Onsager's lower bound for U⁸³⁺

U⁸³⁺ (fluorine-like uranium) has 9 electrons and a fixed nucleus, with H = Σᵢ(−½∇ᵢ² − 92/rᵢ) + W (continuum, nonrelativistic, atomic units), where W sums 1/rᵢⱼ over 36 pairs. Bound its lowest energy E by replacing W with a one-electron potential.

Bounds are rounded outwards (lower ones down, upper ones up). Gaps and percentages come from the printed numbers.

The Hartree–Fock determinant 1s² 2s² 2p⁵ ²P° gives E ≤ −15224. Its repulsion, 634, is a spherical Hartree energy of 775 less X = 141 for exchange and self-interaction. Dropping W leaves hydrogenic shells with 2 and 7 electrons, so E ≥ −92²(2/2 + 7/8) = −15870.

Smear each electron into a unit cloud ∝ exp(−|x − xᵢ|²/s²). By Newton's theorem two clouds repel by at most 1/rᵢⱼ, and the 9 clouds minus any screening charge σ have positive Coulomb energy, a square that we drop. If σ is a sum of Gaussians with charges q and radii a,

W ≥ Σᵢu(rᵢ) − D,  u(r) = Σq erf(r/√(a² + s²))/r − 1/(√(2π)s),  D = ΣΣqq′/√(π(a² + a′²)).

The electrons are now independent, so E is at least the sum of the 9 lowest levels of −½∇² − 92/r + u, less D. One Gaussian, with q = 8.72, a = 0.047 and s = 0.023, makes u = 8.72 erf(r/√0.002738)/r − 1/(0.023√(2π)) and D = 8.72²/(0.047√(2π)) ≤ 645.43. Sturm counts bound the levels from below, per electron: 1s² −4068.75, 2s² −950.77, 2p⁵ −937.65, so E ≥ −14727.29 − 645.43 ≥ −15373.

Mean radii run from 0.016 to 0.067, so let each electron take, at each r, the allowed s that makes u largest. Each row refits the parameters (the first four rows start from the later ones), and its gap is measured from −15224.

Gaussians in σ | total charge | allowed widths | E ≥ | gap | gap/X | seconds
1 | 8.72 | 0.023 | −15373 | 149 | 1.06 | 0.3
3 | 9.01 | 0.022 | −15371 | 147 | 1.04 | 0.2
3 | 9 | 0.016, 0.031 | −15352 | 128 | 0.908 | 0.3
3 | 9.01 | 0.014, 0.023, 0.037 | −15346 | 122 | 0.865 | 0.2
1 | 8.36 | all | −15353 | 129 | 0.915 | 0.2
2 | 8.87 | all | −15341 | 117 | 0.830 | 0.2
3 | 8.99 | all | −15341 | 117 | 0.830 | 0.9

Of the first row's gap, more Gaussians alone remove 1.3%, free widths alone 13%, and both 21%.

With the single width 0.022, (q, a) = (1.3, 0.024), (3.47, 0.044), (4.24, 0.064) gives D ≤ 655.64 and, per electron, the lower bounds 1s² −4064.15, 2s² −950.39, 2p⁵ −937.10, so E ≥ −14714.58 − 655.64 ≥ −15371.

The last row's (q, a) = (1.56, 0.016), (3.35, 0.04), (4.08, 0.072) gives D ≤ 686.35 (the unrounded sum of self-energies near 60.7, 112, 92.2 and cross terms near 137, 97.4, 187). At a few radii, with one term for each Gaussian and the smeared electron's self-energy last, adding the terms as rounded:

r | best s | u(r) | screened charge 92 − ru
0.01 | 0.012 | 81 + 89 + 63 − 33 = 200 | 90.0
0.02 | 0.015 | 63 + 82 + 61 − 27 = 179 | 88.4
0.05 | 0.026 | 30.6 + 57.7 + 52.6 − 15.3 = 125.6 | 85.7
0.1 | 0.049 | 15.5 + 32.7 + 36.5 − 8.1 = 76.6 | 84.3
0.2 | 0.11 | 7.7 + 16.5 + 19.8 − 3.6 = 40.4 | 83.9

Its lowest levels, beside those of the bare nucleus:

subshell | electrons | −92²/2n² | level ≥ | running sum
1s | 2 | −4232 | −4045.59 | −8091.18
2s | 2 | −1058 | −946.73 | −9984.64
2p | 5 | −1058 | −933.88 | −14654.04

So E ≥ −14654.04 − 686.35 ≥ −15341, and the gap of 117 is 0.77% of the upper bound's size and 18% of the repulsion. Deleting each Gaussian in turn, without refitting, costs 50, 108 and 90.

Evaluating each step in the determinant splits the gap (uncertified):

source | first row | last row
smearing | 81.34 | 56.28
square: clouds about their spherical mean | 63.48 | 58.86
square: that mean minus σ | 2.53 | 0.03
the rest: orbital relaxation, mesh and rounding | 1.65 | 1.83

The hole energy, u minus the potential of σ, stands in for exchange. Per electron:

orbital | ⟨r⟩ | s there | exchange | hole energy | ratio
1s | 0.016 | 0.014 | −31.3 | −46.7 | 1.5
2s | 0.067 | 0.033 | −10.9 | −19.7 | 1.8
2p | 0.057 | 0.029 | −11.3 | −22.7 | 2.0

Summed over the determinant's electrons, hole energies overshoot exchange by 31 and 75 in shells n = 1 and 2. The gap is 13% of the 2p orbital's binding energy, 927.